A ±J spin glass on the triangular lattice, repeating every 12 sites

The infinite triangular lattice consists of the integer points (x, y), with metric R² = x² + xy + y². Spins σ = ±1 have H = −Σ J σσ′, with bonds on the pairs at R² = 1. The couplings have periods (4,0) and (0,3). Counting x from 0 along each row, the rows y = 0 to 2 of a cell are abcd, efgh, ijkl. Two letters name a bond, which may cross into the next cell. Unless listed, J = 1.

Sample 1: J = −1 on ab, ad, ah, bc, cf, ck, dg, ef, eh, ei, fj, gh, gj, ij.
Sample 2: J = −1 on ai, be, cg, dg, dh, ei, fi.
Sample 3: J = −1 on ab, ad, ai, aj, bc, bk, cl, dg, dh, di, dl, ef, ei, fg, fi, gh, gj, gk, ij, il.
Sample 4: J = −1 on cd, dl, eh, gk, kl.

Bound each sample's ground-state energy per cell, E₀, over all configurations of the infinite lattice.

Per cell, E = −S + 2W, where S is the sum of the strengths |J|, and W is that sum over the broken (positive) terms. A loop with a negative product of J is frustrated: it must break a bond. If such loops are weighted so that those through each term add to at most its strength, their total weight is at most W. Those tried here repeat no letter, and loops must close in the infinite lattice.

Sample 1 has S = 36. Its shortest candidates have 3 terms (abe, abj, adi, aij, bef, cdg, cfg, ckl, ehl, eil, ghk, gjk), and the best weights give W ≥ 7. Breaking ai, be, bj, cg, ck, el, gk in every cell would pay for these, but gives abkj no break. Allowing up to 4, 5 terms (34, 70 candidates) gives 15/2, 8.
The certificate puts weight 1 on abj, adi, bef, cfg, eil, gjk, cdlk, bclhk. So E₀ ≥ −36 + 2·8 = −20.
Setting σ = +1 only on c, d, h, j, k, and reversing all spins with each step of (0,3), breaks ab, ai, cg, ef, ei, gk, hl, kl, so W = 8 and E₀ = −20. The shortest loops proved 88% of W. A ground state can break terms with spare strength only at zero density, and here these are ae, ah, dg, dh, eh, fi, fj, gh, ij.

Sample 2 has S = 36. Its shortest candidates have 3 terms (abe, adh, adi, aij, bef, cfg, eil, fij), and the best weights give W ≥ 5. Breaking ad, be, cf, ei, ij in every cell would pay for these, but gives bcgf no break. Allowing up to 4, 5 terms (24, 52 candidates) gives 6, 7.
The certificate puts weight 1 on aij, abe, adh, cdgf, diel, bcgjf, efilh. So E₀ ≥ −36 + 2·7 = −22.
Setting σ = +1 on the whole cell breaks ai, be, cg, dg, dh, ei, fi, so W = 7 and E₀ = −22. The shortest loops proved 71% of W. Strength is spare on bj, bk, ck, cl, gh, gk, hk, jk, kl.

Sample 3 has S = 36. Its shortest candidates have 3 terms (abe, adi, aij, bcf, bef, bjk, cdg, cfg, ckl, dgh, dil, efi), and the best weights give W ≥ 8.
The certificate puts weight 1 on aij, abe, bjk, ckl, cfg, dil, dgh, efi. So E₀ ≥ −36 + 2·8 = −20.
Setting σ = +1 only on c, d, g, i breaks ab, aj, bk, cf, ck, dg, di, ef, so W = 8 and E₀ = −20. Strength is spare on ad, ah, bc, bf, cd, eh, el, fj, gj, gk, hk, hl.

Sample 4 has S = 36. Its shortest candidates have 3 terms (aeh, cdg, ckl, dil, ehl, ghk, gjk, hkl), and the best weights give W ≥ 5.
The certificate puts weight 1 on aeh, ckl, cdg, dil, gjk. So E₀ ≥ −36 + 2·5 = −26.
Setting σ = +1 on the whole cell breaks cd, dl, eh, gk, kl, so W = 5 and E₀ = −26. Strength is spare on ab, ad, ai, aj, bc, be, bf, bj, bk, cf, dh, ef, ei, el, fg, fi, fj, gh, hk, hl, ij.

All this took 0.4 s, with the cell's loops already listed.